Temple and Schur bounds for Mn₅ as an edge-capped cubane

Sites 1, 2, 3, 5 are Mn⁴⁺ (s = 3/2); site 4 is Mn³⁺ (s = 2). H = Σ J Sᵢ·Sⱼ over 8 bonds (model values, cm⁻¹):
J = 20 on 1–4, 1–5, 2–4, 2–5, 3–4
J = −10 on 1–2, 1–3
J = −9 on 2–3
Bound E(S), the lowest energy of total spin S, and find the ground state's spin.

Bounds are rounded outwards (lower ones down, upper ones up), and the squared elements w and the terms of Schur's sum are rounded up. Errors and differences come from the printed numbers.

With S(…) summing spins, H is H₀ = −9 S₂·S₃ − 10 S₁·S(2,3) + 20 S(1,2,3)·S(4,5) plus V = −20 S₃·S₅. If S(2,3), S(1,2,3) and S(4,5) have spins a, b and c, H₀ has Kambe's levels ε = 0.5 a(a+1) − 15 b(b+1) − 10 c(c+1) + 10 S(S+1) + 52.5. Also −20 S₃·S₅ ≥ −20×(3/2)×(3/2) = −45.

By Weyl, a sector's nth level is at least its nth ε − 45; ρ is this bound for n = 2. Its first Kambe state has ⟨H⟩ = η ≥ E, where each bond of V adds J × projection factors × the dot product of the groups it joins. V's squared elements w to other states follow from 6j symbols, and only nonzero ones are listed. Temple gives E ≥ η − Σw/(ρ − η) if η < ρ. The Schur complement gives E ≥ L if L < ρ and Σ w/(ε − 45 − L) ≤ η − L.

S = 1, 30 multiplets: (a, b, c) = (3, 9/2, 7/2) at ε = −450.25, (2, 7/2, 7/2) at −318.25, (3, 7/2, 7/2) at −315.25, (2, 7/2, 5/2) at −248.25, …
  η = −450.25 − 20×(1/3)×(3/7)×(−77/4) = −395.25, and ρ = −363.25.
  To (2, 7/2, 7/2) at −318.25: w = 20²×15/112 < 53.58
  To (3, 7/2, 7/2) at −315.25: w = 20²×5/112 < 17.86
  To (2, 7/2, 5/2) at −248.25: w = 20²×45/56 < 321.5
  To (3, 7/2, 5/2) at −245.25: w = 20²×15/56 < 107.2
  Temple: E ≥ −395.25 − 500.14/32 ≥ −410.88.
  Schur: L = −401.06 works, as 53.58/37.81 + 17.86/40.81 + 321.5/107.81 + 107.2/110.81 ≤ 1.418 + 0.438 + 2.983 + 0.968 = 5.807 ≤ 5.81.

S = 2, 40 multiplets: (a, b, c) = (3, 9/2, 7/2) at ε = −410.25, (3, 9/2, 5/2) at −340.25, (2, 7/2, 7/2) at −278.25, (3, 7/2, 7/2) at −275.25, …
  η = −410.25 − 20×(1/3)×(3/7)×(−69/4) = −10107/28, between −360.965 and −360.964, and ρ = −385.25.
  To (3, 9/2, 5/2) at −340.25: w = 20²×44/147 < 119.8
  To (2, 7/2, 7/2) at −278.25: w = 20²×297/784 < 151.6
  To (3, 7/2, 7/2) at −275.25: w = 20²×99/784 < 50.52
  To (2, 7/2, 5/2) at −208.25: w = 20²×275/392 < 280.7
  To (3, 7/2, 5/2) at −205.25: w = 20²×275/1176 < 93.54
  Temple fails, as η ≥ ρ.
  Schur: L = −390.32 works, as 119.8/5.07 + 151.6/67.07 + 50.52/70.07 + 280.7/137.07 + 93.54/140.07 ≤ 23.63 + 2.261 + 0.721 + 2.048 + 0.668 = 29.328 ≤ 29.355.

S = 3, 39 multiplets: (a, b, c) = (3, 9/2, 7/2) at ε = −350.25, (3, 9/2, 5/2) at −280.25, (3, 9/2, 3/2) at −230.25, (2, 7/2, 7/2) at −218.25, …
  η = −350.25 − 20×(1/3)×(3/7)×(−57/4) = −8667/28, between −309.5358 and −309.5357, and ρ = −325.25.
  To (3, 9/2, 5/2) at −280.25: w = 20²×100/147 < 272.11
  To (2, 7/2, 7/2) at −218.25: w = 20²×135/196 < 275.52
  To (3, 7/2, 7/2) at −215.25: w = 20²×45/196 < 91.837
  To (2, 7/2, 5/2) at −148.25: w = 20²×55/98 < 224.49
  To (3, 7/2, 5/2) at −145.25: w = 20²×55/294 < 74.83
  Temple fails, as η ≥ ρ.
  Schur: L = −337.93 works, as 272.11/12.68 + 275.52/74.68 + 91.837/77.68 + 224.49/144.68 + 74.83/147.68 ≤ 21.4598 + 3.6894 + 1.1823 + 1.5517 + 0.5068 = 28.39 ≤ 28.3942.

S = 0, 11 multiplets: (a, b, c) = (2, 7/2, 7/2) at ε = −338.25, (3, 7/2, 7/2) at −335.25, (1, 5/2, 5/2) at −165.25, (2, 5/2, 5/2) at −163.25, …
  η = −338.25 − 20×(2/7)×(3/7)×(−63/4) = −8391/28, between −299.679 and −299.678, and ρ = −380.25.
  To (3, 7/2, 7/2) at −335.25: w = 20²×243/784 < 124
  To (1, 5/2, 5/2) at −165.25: w = 20²×48/35 < 548.6
  To (2, 5/2, 5/2) at −163.25: w = 20²×12/49 < 97.96
  To (3, 5/2, 5/2) at −160.25: w = 20²×3/490 < 2.449
  Temple fails, as η ≥ ρ.
  Schur: L = −381.84 works, as 124/1.59 + 548.6/171.59 + 97.96/173.59 + 2.449/176.59 ≤ 77.988 + 3.198 + 0.565 + 0.014 = 81.765 ≤ 82.161.

Diagonalization certifies −398.6060 ≤ E(1) ≤ −398.6059. Errors from that upper end, relative to η − E ≈ −395.25 + 398.6059 = 3.3559, with Schur and Ritz keeping the lowest Kambe states exactly:
  Weyl: ≥ −495.25 (2880%)
  Temple: ≥ −410.88 (366%)
  1 state: ≥ −401.06 (73%), ≤ −395.25 (100%)
  2 states: ≥ −400.44 (55%), ≤ −395.72 (86%)
  3 states: ≥ −400.06 (43%), ≤ −395.90 (81%)
  5 states: ≥ −398.627 (0.63%), ≤ −398.49 (3.5%)
  9 states: ≥ −398.622 (0.48%), ≤ −398.524 (2.4%)
  16 states: ≥ −398.6063 (0.012%), ≤ −398.6045 (0.042%)

For other spins Weyl gives E(4) ≥ −315.25 from (3, 9/2, 7/2), E(5) ≥ −215.25 from (3, 9/2, 7/2), E(6) ≥ −95.25 from (3, 9/2, 7/2), and no less for the rest. So S = 1 is lowest, by between −390.32 + 398.6059 = 8.2859 and −360.964 + 398.606 = 37.642 cm⁻¹.